A particle in a polyiamond of 36 triangles

·· ·· ·· ▲A ·· ▲B ·· ·· ··
·· ▼C ▲D ▼E ▲F ▼G ▲H ▼I ··
▼J ▲K ▼L ▲M ▼N ▲O ▼P ▲Q ··
▲R ▼S ▲T ▼U ▲V ▼W ▲X ▼Y ▲Z
·· ▲a ▼b ▲c ▼d ▲e ▼f ·· ··
·· ▼g ▲h ▼i ·· ▼j ·· ·· ··

These equilateral triangles of side 1 are joined along their common edges. Bound the lowest eigenvalue λ₁ of the continuum −∇² with hard walls. Which corners limit the accuracy?

Bounds are rounded outwards (lower ones down, upper ones up), and the tabulated levels μ are rounded down. Gaps come from the printed bounds.

The area is 9√3, so Faber–Krahn gives λ₁ ≥ 1.165. Along the three lattice directions, chord lengths ℓ are at most (5, 5, 5) in U and V; (5, 5, 4) in M, T and W; (5, 4, 4) in D, F, G, H, L, N, O, P and S. Each chord costs at least π²/ℓ², |∇ψ|² is 2/3 of the three squared derivatives' sum, and no triangle, listed or not, has a smaller Σ1/ℓ² than the first, so λ₁ ≥ (2π²/3)(1/25 + 1/25 + 1/25) ≥ 0.7895.

Crouzeix–Raviart functions are linear on each triangle and match only at edge midpoints. Their lowest level μ obeys μu = 16u − 4s, where s sums u over the other edges of an edge's two triangles. By Collatz–Wielandt, the largest s/u for any positive u on the 43 inner edges bounds μ from below:

edge | u | s | s/u ≤
AE | 28 | 47 + 57 = 104 | 3.715
BG | 26 | 55 + 41 = 96 | 3.693
CD | 29 | 47 + 60 = 107 | 3.690
DE | 47 | 28 + 29 + 60 + 57 = 174 | 3.703
DL | 60 | 29 + 47 + 61 + 84 = 221 | 3.684
EF | 57 | 28 + 47 + 55 + 80 = 210 | 3.685
FG | 55 | 26 + 57 + 80 + 41 = 204 | 3.710
FN | 80 | 57 + 55 + 94 + 89 = 295 | 3.688
GH | 41 | 26 + 55 + 24 + 47 = 152 | 3.708
HI | 24 | 41 + 47 = 88 | 3.667
HP | 47 | 41 + 24 + 70 + 39 = 174 | 3.703
JK | 30 | 61 + 49 = 110 | 3.667
KL | 61 | 60 + 30 + 49 + 84 = 223 | 3.656
KS | 49 | 30 + 61 + 30 + 61 = 182 | 3.715
LM | 84 | 60 + 61 + 94 + 96 = 311 | 3.703
MN | 94 | 80 + 84 + 96 + 89 = 349 | 3.713
MU | 96 | 84 + 94 + 84 + 93 = 355 | 3.698
NO | 89 | 80 + 94 + 70 + 85 = 329 | 3.697
OP | 70 | 47 + 89 + 85 + 39 = 260 | 3.715
OW | 85 | 89 + 70 + 87 + 68 = 314 | 3.695
PQ | 39 | 47 + 70 + 27 = 144 | 3.693
QY | 27 | 39 + 41 + 19 = 99 | 3.667
RS | 30 | 49 + 61 = 110 | 3.667
ST | 61 | 49 + 30 + 84 + 62 = 225 | 3.689
TU | 84 | 96 + 61 + 62 + 93 = 312 | 3.715
Tb | 62 | 61 + 84 + 33 + 49 = 227 | 3.662
UV | 93 | 96 + 84 + 87 + 77 = 344 | 3.699
VW | 87 | 85 + 93 + 77 + 68 = 323 | 3.713
Vd | 77 | 93 + 87 + 56 + 50 = 286 | 3.715
WX | 68 | 85 + 87 + 41 + 38 = 251 | 3.692
XY | 41 | 27 + 68 + 38 + 19 = 152 | 3.708
Xf | 38 | 68 + 41 + 30 = 139 | 3.658
YZ | 19 | 27 + 41 = 68 | 3.579
ab | 33 | 62 + 11 + 49 = 122 | 3.697
ag | 11 | 33 + 6 = 39 | 3.546
bc | 49 | 62 + 33 + 56 + 31 = 182 | 3.715
cd | 56 | 77 + 49 + 31 + 50 = 207 | 3.697
ci | 31 | 49 + 56 + 10 = 115 | 3.710
de | 50 | 77 + 56 + 30 + 22 = 185 | 3.700
ef | 30 | 38 + 50 + 22 = 110 | 3.667
ej | 22 | 50 + 30 = 80 | 3.637
gh | 6 | 11 + 10 = 21 | 3.500
hi | 10 | 31 + 6 = 37 | 3.700

So μ ≥ 16 − 4×26/7 = 8/7, from AE, KS, OP, TU, Vd and bc. Liu's bound 1/λ₁ ≤ 1/μ + (0.1893h)² allows for what such functions miss on triangles of side h. With h = 1 it gives λ₁ ≥ 1.097. From above, take a continuous piecewise linear ψ with these values on the lattice with h = 1/2, where dots lie on the wall:

                 ·       ·
               ·   ·   ·   ·
     ·   ·   ·   3   ·   3   ·   ·   ·
       ·   3   6   8   8   6   3   ·
 ·   ·   ·   8  13  14  13   8   ·
   ·   3   8  15  18  18  14   7   ·
     ·   7  13  18  20  18  12   5   ·
   ·   3   9  15  18  18  14   8   2   ·
 ·   ·   ·   9  14  15  13   7   ·   ·   ·
       ·   4   8   9   8   6   ·
     ·   2   4   4   ·   3   ·
       ·   1   2   ·   ·   ·
         ·   ·   ·       ·

With Σψ² = 5782 and Σψψ′ = 15656 over neighbouring pairs, λ₁ ≤ 32(17346 − 15656)/(17346 + 15656) ≤ 1.639. On finer meshes, the same two methods give:

h | edges | μ | lower | upper | gap/upper | time
1/2 | 194 | 1.378 | 1.361 | 1.626 | 16% | 20 ms
1/4 | 820 | 1.44366 | 1.439 | 1.538 | 6.4% | 30 ms
1/8 | 3368 | 1.4695 | 1.468 | 1.507 | 2.6% | 70 ms
1/16 | 13648 | 1.480 | 1.479 | 1.496 | 1.1% | 0.9 s (also bounding λ₂ to λ₅)

The finest mesh also proves λ₂ ≥ ρ = 3.49. For a normalized trial state u of energy Λ < ρ and a field σ with div σ = −Λu, let η² = ∫|σ − ∇u|². Lehmann–Goerisch gives 1/λ₁ ≤ 1/Λ + ρη²/(Λ²(ρ − Λ)).

degree | triangles | η² | lower | upper Λ | gap/upper | time
2 | 144 | 0.030 | 1.457 | 1.509 | 3.4% | 20 ms
4 | 144 | 0.0076 | 1.479 | 1.493 | 0.94% | 30 ms
2 | 316, graded | 0.0039 | 1.4841 | 1.4909 | 0.46% | 30 ms
4 | 488, graded | 3.53×10⁻⁵ | 1.487447 | 1.487509 | 0.0042% | 90 ms

At a corner of angle θ, ψ grows as r to the power 180°/θ. With degree 4 and no grading, the small triangles that touch singular corners hold these shares of η²:

corner shared by | angle | exponent | share
RSTab | 300° | 3/5 | 25.8%
cdeij | 300° | 3/5 | 22.8%
CDJKL | 300° | 3/5 | 21.3%
ABEFG | 300° | 3/5 | 19.8%
HIPQ | 240° | 3/4 | 2.7%
XYZf | 240° | 3/4 | 2.5%
JKRS | 240° | 3/4 | 1.8%
ACDE | 240° | 3/4 | 1.6%
the other four together | – | – | 1.4%

The rest of the mesh holds 0.3%.